Contact forces on a line: energy bounds for AAB, ABB and AABB with masses 1 : 1

Particles on a continuous line, at zero total momentum, have H = Σpᵢ²/2mᵢ − Σgᵢⱼ δ(xᵢ − xⱼ), with ħ = 1, masses m_A = 1 and m_B = 1, and couplings g_AA = 0, g_AB = 2 and g_BB = 1. Like particles are bosons. Bound the bottom E of the spectrum of AAB, ABB and AABB, and test its stability.

Bounds given as decimals are rounded outwards (lower ones down, upper ones up), and decimal values of ε down. Percentages come from the printed numbers.

Pairs. If the kinetic energy is shared out as Σaᵢⱼpᵢⱼ², with pᵢⱼ conjugate to xᵢ − xⱼ, each attractive pair contributes at least −g²/4a. With μ the reduced mass, the naive a = 1/[2μ(N − 1)], for N particles, drops the pairs' overall motion, and Hall and Post's a = (mᵢ + mⱼ)/(2μΣm) does not. Their optimized version also mixes spectators' momenta into each pᵢⱼ (particles are numbered alphabetically). Percentages are gaps to the best upper bound, relative to its size.
For AAB, the attractive pairs AB get a = 1/2 and E ≥ 2 × (−2) = −4 (93%), or a = 2/3 and E ≥ 2 × (−3/2) = −3 (44%). With p₁₃ = (p₁ − p₃)/2 − (19/82)p₂, the shares can be a = 0.9325, rounded down, and E ≥ −2.145 (3.3%).
For ABB, the attractive pairs AB and BB get a = (1/2, 1/2) and E ≥ 2 × (−2) − 1/2 = −9/2 (57%), or a = (2/3, 2/3) and E ≥ 2 × (−3/2) − 3/8 = −27/8 (18%). With p₁₂ = (p₁ − p₂)/2 + (1/9)p₃ and p₂₃ = (p₂ − p₃)/2, the shares can be a = (0.7776, 0.4192), rounded down, and E ≥ −3.169 (11%).
For AABB, the attractive pairs AB and BB get a = (1/3, 1/3) and E ≥ 4 × (−3) − 3/4 = −51/4 (114%), or a = (1/2, 1/2) and E ≥ 4 × (−2) − 1/2 = −17/2 (43%). With p₁₃ = (p₁ − p₃)/2 − (4/33)p₂ and p₃₄ = (p₃ − p₄)/2, the shares can be a = (0.6474, 0.3525), rounded down, and E ≥ −6.888 (16%).

Orderings. Cut space into the orderings of the particles, and split each contact's g into shares y and y′ for the two orderings that meet there. In one ordering, give the particles numbers u that step up by y from left to right. Completing the squares |∂ᵢΨ + 2mᵢuᵢΨ|², with Σmu shifted to 0, absorbs those shares and leaves the energy ε = −2[Σmu² − (Σmu)²/Σm], so E ≥ min ε. One choice is y = g/2. Another is Barta's, 2mᵢuᵢ = −∂ᵢ ln ψ for ψ = exp(−Σκᵢⱼ|xᵢ − xⱼ|) with κ = μg, and then ε is ψ's local energy. Mirror images are counted together.
For AAB, κ = 0 (AA) and 1 (AB).
ordering | ε for y = g/2 | 2mu from ψ | its ε
AAB | −4/3 | −1, −1, 2 | −3
ABA | −4 | −1, 0, 1 | −1
Halving is limited by ABA, where u = (0, 1, 2) and E ≥ −2[5 − 3²/3] = −4 (93%). Barta's choice is limited by AAB, and gives E ≥ −3 (44%).
For ABB, κ = 1 (AB) and 1/2 (BB).
ordering | ε for y = g/2 | 2mu from ψ | its ε
ABB | −7/3 | −2, 1/2, 3/2 | −13/4
BAB | −4 | −3/2, 0, 3/2 | −9/4
Halving is limited by BAB, where u = (0, 1, 2) and E ≥ −2[5 − 3²/3] = −4 (40%). Barta's choice is limited by ABB, and gives E ≥ −13/4 (14%).
For AABB, κ = 0 (AA), 1 (AB) and 1/2 (BB).
ordering | ε for y = g/2 | 2mu from ψ | its ε
AABB | −27/8 | −2, −2, 3/2, 5/2 | −33/4
ABAB | −10 | −2, −1/2, 0, 5/2 | −21/4
ABBA | −13/2 | −2, −1/2, 1/2, 2 | −17/4
BAAB | −4 | −5/2, 0, 0, 5/2 | −25/4
Halving is limited by ABAB, where u = (0, 1, 2, 3) and E ≥ −2[14 − 6²/4] = −10 (68%). Barta's choice is limited by AABB, and gives E ≥ −33/4 (39%).

Best shares. Maximizing min ε, with y + y′ ≥ g at each contact, is a convex problem, whose solution is rounded here. The last column compares its multipliers with the orderings' probabilities in the best one-term trial state, each rounded so that they add up to 1. For AAB:
ordering | y | ε | probability
AAB | 0, 1.27 | −2.151 | 0.634 / 0.571
ABA | 0.73, 0.73 | −2.132 | 0.366 / 0.429
So E ≥ −2.151, and with six decimals in y, E ≥ −2.144 (3.2%, 0.05 s).
For ABB:
ordering | y | ε | probability
ABB | 1.153, 0.5 | −2.875 | 0.644 / 0.627
BAB | 0.847, 0.847 | −2.870 | 0.356 / 0.373
So E ≥ −2.875, and with six decimals in y, E ≥ −2.873 (0.42%, <0.01 s).
For AABB:
ordering | y | ε | probability
AABB | 0, 1.446, 0.5 | −6.003 | 0.304 / 0.266
ABAB | 0.775, 0.554, 1.051 | −6.010 | 0.351 / 0.365
ABBA | 0.949, 0.5, 0.949 | −6.001 | 0.184 / 0.209
BAAB | 1.225, 0, 1.225 | −6.003 | 0.161 / 0.160
So E ≥ −6.010, and with six decimals in y, E ≥ −6.005 (0.84%, 0.02 s).

Upper bounds. The state exp(−Σ c × gap between neighbours) is continuous if each rate c depends only on the two groups that the gap separates, and an ordering then has weight Π1/c, as does its mirror image.
For AAB, ψ has c = 1 (A|AB) and 2 (B|AA), and the weighted mean of its ε gives E ≤ −2. Rates (1.2, 1.8) give −2.057, and a sum of six such terms gives −2.077 (0.3 s).
For ABB, ψ has c = 2 (A|BB) and 3/2 (B|AB), and the weighted mean of its ε gives E ≤ −57/20. Rates (1.9, 1.6) give −2.854, and a sum of six such terms gives −2.861 (0.3 s).
For AABB, ψ has c = 2 (A|ABB), 5/2 (B|AAB), 4 (AA|BB) and 5/2 (AB|AB), and the weighted mean of its ε gives E ≤ −5.872. Rates (2.1, 2.4, 3.7, 2.7) give −5.929, and a sum of six such terms gives −5.955 (2.1 s).

Result. The same method bounds the fragments, whose energies are the break-up thresholds. For AAB, −2.144 ≤ E ≤ −2.077. The thresholds obey E(AB) ≥ −1 and E(AA) ≥ 0, so AAB is stable by at least 1.0. For ABB, −2.873 ≤ E ≤ −2.861. The thresholds obey E(AB) ≥ −1 and E(BB) ≥ −1/4, so ABB is stable by at least 1.8. For AABB, −6.005 ≤ E ≤ −5.955. The thresholds obey E(ABB) ≥ −2.873, E(AAB) ≥ −2.144, E(AB) + E(AB) ≥ −2.000 and E(BB) + E(AA) ≥ −0.250, so AABB is stable by at least 3.0.